Enclosing the natural occupation numbers of SCl⁻

SCl⁻ has a bond of 2.15 Å, with z pointing from S to Cl. Ĥ is the Coulomb Hamiltonian of 10 electrons (24 more are frozen) in 8 orbitals: 9σ² 3π⁴ 4π⁴ of Hartree–Fock (RHF) in aug-cc-pVDZ, and the span of their 3 most occupied MP2 natural virtuals. Its rounded integrals define a finite-basis problem, not the continuum one. Energies are in mEh, with totals counted from E(RHF) = −857.070 Eh. The Fock levels are 9σ −283 (64% on Cl), 3π −275 (88% on Cl), 4π −121 (87% on S), 10σ 382 (69% on S) and 5π 756. Percentages are uncertified weights of orbitals on atoms and, below, of vectors in excitations i → a of the RHF determinant (only the largest are listed).

ψ is the lowest of 326 ¹A₁ states (in C₂v), and n₁ ≥ … ≥ n₈ are the eigenvalues of its spin-summed one-electron density matrix. Given sharp floors L under its energy and β under the next level, bound them from the energies E and occupations of trial states φ: the normalized Møller–Plesset wavefunctions through a given order. Bounds are rounded outwards. Widths are taken from the printed bounds; other table entries, intermediate steps and diagnostics use unrounded values.

As an exception, sums of occupations come from their rounded bounds. The margin (±) from Weyl's inequality is rounded up.

The second ¹A₁ level (78% 4π² → 10σ²), rounded down, is β = 367. A verified Cholesky factorization of Ĥ − β plus a rank-one term proves that only ψ lies below it (this step needs the whole matrix, and is not timed below). A converged Temple bound gives L ≈ −42.9864. By Eckart, the angle between φ and ψ has sin²θ ≤ (E − L)/(β − L). Half of any orbital's occupation is a probability, sin²α, and no measurement separates two states by more than their angle, so α moves by at most θ. By min–max this holds for each n_k.

Order 1 lies 3.2033 above L, so θ ≤ arcsin √(3.2033/409.986) ≈ 0.08851. Its n₆ = 0.0230 has α = 0.1074, so ψ's lies between 2 sin²(0.1074 − θ) and 2 sin²(0.1074 + θ), in [0.0007, 0.0759]. Its n₅ = 1.9769 has α = 1.4630, so ψ's lies between 2 sin²(1.4630 − θ) and 2 sin²(1.4630 + θ), in [1.923, 2]. Weyl's inequality with the trace distance gives only n₆ = 0.0230 ± 0.177, which does not even prove it positive. The last column divides by the uncertified true n₆ = 0.0400.
φ | dimension | ms to find φ | E − L | θ ≤ | true θ (uncertified) | n₅ of φ | of ψ | n₆ of φ | of ψ | width/n₆
RHF | 1 | <0.1 | 43.0 | 0.330 | 0.19 | 2 | [1.790, 2] | 0 | [0, 0.210] | 5.2
order 1 | 43 | 0.1 | 3.20 | 0.0886 | 0.058 | 1.9769 | [1.923, 2] | 0.0230 | [0.0007, 0.0759] | 1.9
order 2 | 249 | 0.2 | 0.335 | 0.0286 | 0.021 | 1.9666 | [1.950, 1.980] | 0.0337 | [0.020, 0.050] | 0.75
order 3 | 326 | 0.2 | 0.0502 | 0.0111 | 0.0083 | 1.9632 | [1.956, 1.969] | 0.0378 | [0.031, 0.045] | 0.35
order 4 | 326 | 0.2 | 0.00881 | 0.00464 | 0.0037 | 1.9622 | [1.9596, 1.9647] | 0.0391 | [0.0366, 0.0418] | 0.13
order 6 | 326 | 0.3 | 0.000459 | 0.00106 | 0.00095 | 1.9618 | [1.9612, 1.9624] | 0.0398 | [0.0392, 0.0405] | 0.033
order 8 | 326 | 0.3 | 4.06×10⁻⁵ | 0.000315 | 0.00030 | 1.9618 | [1.96160, 1.96196] | 0.0399 | [0.03976, 0.04012] | 0.0090

With order 8's θ ≤ 0.000315:
occupation | φ's natural orbital | in φ | α | in ψ
n₁, n₂ | 88% 3π | 1.99639 | 1.52829 | [1.99633, 1.99645]
n₃, n₄ | 88% 4π | 1.98838 | 1.49449 | [1.98828, 1.98848]
n₅ | 100% 9σ | 1.96178 | 1.43211 | [1.96160, 1.96196]
n₆ | 100% 10σ | 0.03994 | 0.14179 | [0.03976, 0.04012]
n₇, n₈ | 100% 5π | 0.01437 | 0.08487 | [0.01426, 0.01448]

The weak occupations, from n₆ on, add up to [0.06828, 0.06908], while 10 less the others gives [0.0681, 0.0692]. Between 0.02 and 1.98, a common rule for choosing active orbitals, lie n₅ to n₆, and provably no others. Lowering L by 0.1 would widen n₆ to [0.031, 0.050], by 1 to [0.017, 0.073] and by 10 to [0, 0.171].

Varying S–Cl, with new orbitals, order 8 gives:
S–Cl | E − L | β − L | θ ≤ | n₅ of φ | of ψ | n₆ of φ | of ψ
2.15 Å | 4.06×10⁻⁵ | 410 | 0.000315 | 1.9618 (9σ) | [1.96160, 1.96196] | 0.0399 (10σ) | [0.03976, 0.04012]
2.50 Å | 0.000144 | 304 | 0.000690 | 1.9475 (9σ) | [1.94705, 1.94794] | 0.0547 (10σ) | [0.05429, 0.05520]
2.90 Å | 8.21×10⁻⁵ | 276 | 0.000546 | 1.9494 (9σ) | [1.94909, 1.94979] | 0.0508 (10σ) | [0.05041, 0.05111]

So n₆ is higher at 2.50 Å than at any other value shown.